Closed-form bounds for a C₂₂H₁₆ hydrocarbon with four hexagons in the Hubbard model

The molecule is C₂₂H₁₆, with the SMILES C=Cc1ccc2ccc3c4ccccc4c(C=C)cc3c2c1. Its 22 carbons, numbered in that order, have one π orbital each, and the 25 bonds are 1–2–…–18, 19–20–21–22, 3–22, 6–21, 9–20, 10–15 and 16–19. The Hamiltonian is H = −t Σ hᵢⱼ + U Σ nᵢ↑nᵢ↓, where hᵢⱼ = Σσ (c†ᵢσ cⱼσ + h.c.) hops along a bond. Here t = 1 and U = 12, so energies are in units of t.

We bracket E₀, the lowest energy of this finite lattice model with 22 π electrons, from the bond graph and its spectrum. Working figures are rounded, while bounds come from interval arithmetic.

Bounds are rounded outwards (lower ones down, upper ones up), and working figures to the nearest. Gaps and percentages come from the printed bounds, and a percentage after “at least” is rounded down.

The graph is bipartite, with the 11 atoms 1, 3, 5, 7, 9, 11, 13, 15, 17, 19 and 21 on one sublattice and 11 on the other, so by Lieb's theorem the ground state has spin 0. Its adjacency matrix A has no zero eigenvalues, and the eigenvalues are ±x, where y = x² solves y¹¹ − 25y¹⁰ + 264y⁹ − … − 64 = 0. So x = 2.53179, 2.23415, 1.83405, 1.74534, 1.48120, 1.30835, 1 (twice), 0.80018, 0.68550 and 0.41565. Dropping the repulsion gives E₀ ≥ −2Σx ≥ −30.073.

Langer and Mattis's bound splits H − 66 by spin, into two copies of Tσ + 3Σsᵢ(nᵢσ − ½), where Tσ is one spin's hopping and sᵢ = 2nᵢ,−σ − 1 = ±1 is conserved. With s the diagonal matrix of those signs, each is at least −½tr√(A² + 9 − 3(As + sA)). Changing sign on one sublattice reverses only the last term, so by concavity it can be dropped:
E₀ ≥ 66 − tr√(A² + 9) ≈ 66 − 2(3.9256 + 3.7405 + 3.5162 + 3.4708 + 3.3457 + 3.2729 + 2×3.1623 + 3.1049 + 3.0773 + 3.0287) = −7.6144, and the certified bound is E₀ ≥ −7.615.

Counting closed walks avoids the eigenvalues. From tr A² = 50, Jensen's inequality gives E₀ ≥ 66 − 22√(25/11 + 9) ≥ −7.865. The graph has 25 bonds, 36 two-bond paths, 53 three-bond paths, eight three-armed stars and four 6-cycles, so tr A⁴ = 2×25 + 4×36 = 194 and tr A⁶ = 2×25 + 12×36 + 6×53 + 12×8 + 12×4 = 944. The Gauss rule with these moments of y = x² has nodes at the roots of 442y² − 2767y + 2391, 1.035 and 5.225, with weights 15.502 and 6.498. It can only overestimate √(y + 9), whose fourth derivative is negative, so E₀ ≥ −7.616, which recovers 99.6% of the 0.250 that Jensen lost.

For upper bounds, let the two spins fill the negative levels of −A with opposite staggered potentials ±Δ. At Δ = 5.8, with ω = √(x² + Δ²), each eigenvalue ±x contributes −x²/ω to the hopping energy and Δ/ω to the total staggered moment.

x | eigenvalues | ω | x²/ω | Δ/ω
2.53179 | 2 | 6.32850 | 1.01287 | 0.91649
2.23415 | 2 | 6.21542 | 0.80307 | 0.93316
1.83405 | 2 | 6.08307 | 0.55297 | 0.95347
1.74534 | 2 | 6.05691 | 0.50293 | 0.95758
1.48120 | 2 | 5.98615 | 0.36650 | 0.96890
1.30835 | 2 | 5.94574 | 0.28790 | 0.97549
1.00000 | 4 | 5.88558 | 0.16991 | 0.98546
0.80018 | 2 | 5.85494 | 0.10936 | 0.99062
0.68550 | 2 | 5.84037 | 0.08046 | 0.99309
0.41565 | 2 | 5.81487 | 0.02971 | 0.99744

The hopping energy is −8.17118, and the moment per atom is m = 0.968833. Each atom's double occupancy is (1 − mᵢ²)/4, and uneven moments only lower the total, so this spin-density wave's repulsion is at most 66(1 − m²) ≈ 4.04993, and E₀ ≤ −4.121. A self-consistent unrestricted determinant reaches −4.125, with |n↑ − n↓| = 0.99 (1, 18), 0.97 (2, 4, 5, 7, 8, 11, 12, 13, 14, 17, 19, 22) and 0.96 (3, 6, 9, 10, 15, 16, 20, 21) on the atoms in brackets.

A product of singlets puts the six-electron ground state on the hexagons {3, 4, 5, 6, 21, 22} and {9, 10, 15, 16, 19, 20} (at most −1.3998 each) and the two-electron one on 1–2, 7–8, 11–12, 13–14 and 17–18 (6 − √40 = −0.3246 each). The other eight bonds average to zero, so E₀ ≤ −4.422.

With the product of singlets, −7.615 ≤ E₀ ≤ −4.422, a gap of 72% of that state's binding energy from separate atoms. A matrix-product state of bond dimension 200 reaches −5.439, so at least 31% of that gap is on the upper side. The ground state is also a trial state at any other U′, with energy E₀ + (U′ − 12)D, where D = Σ⟨nᵢ↑nᵢ↓⟩. Langer and Mattis's bound is −12.170 at U′ = 6.5 and −3.505 at U′ = 28, so (−3.505 + 5.439)/16 ≤ D ≤ (−5.439 + 12.170)/5.5. The mean double occupancy D/22 therefore lies between 0.005 and 0.056.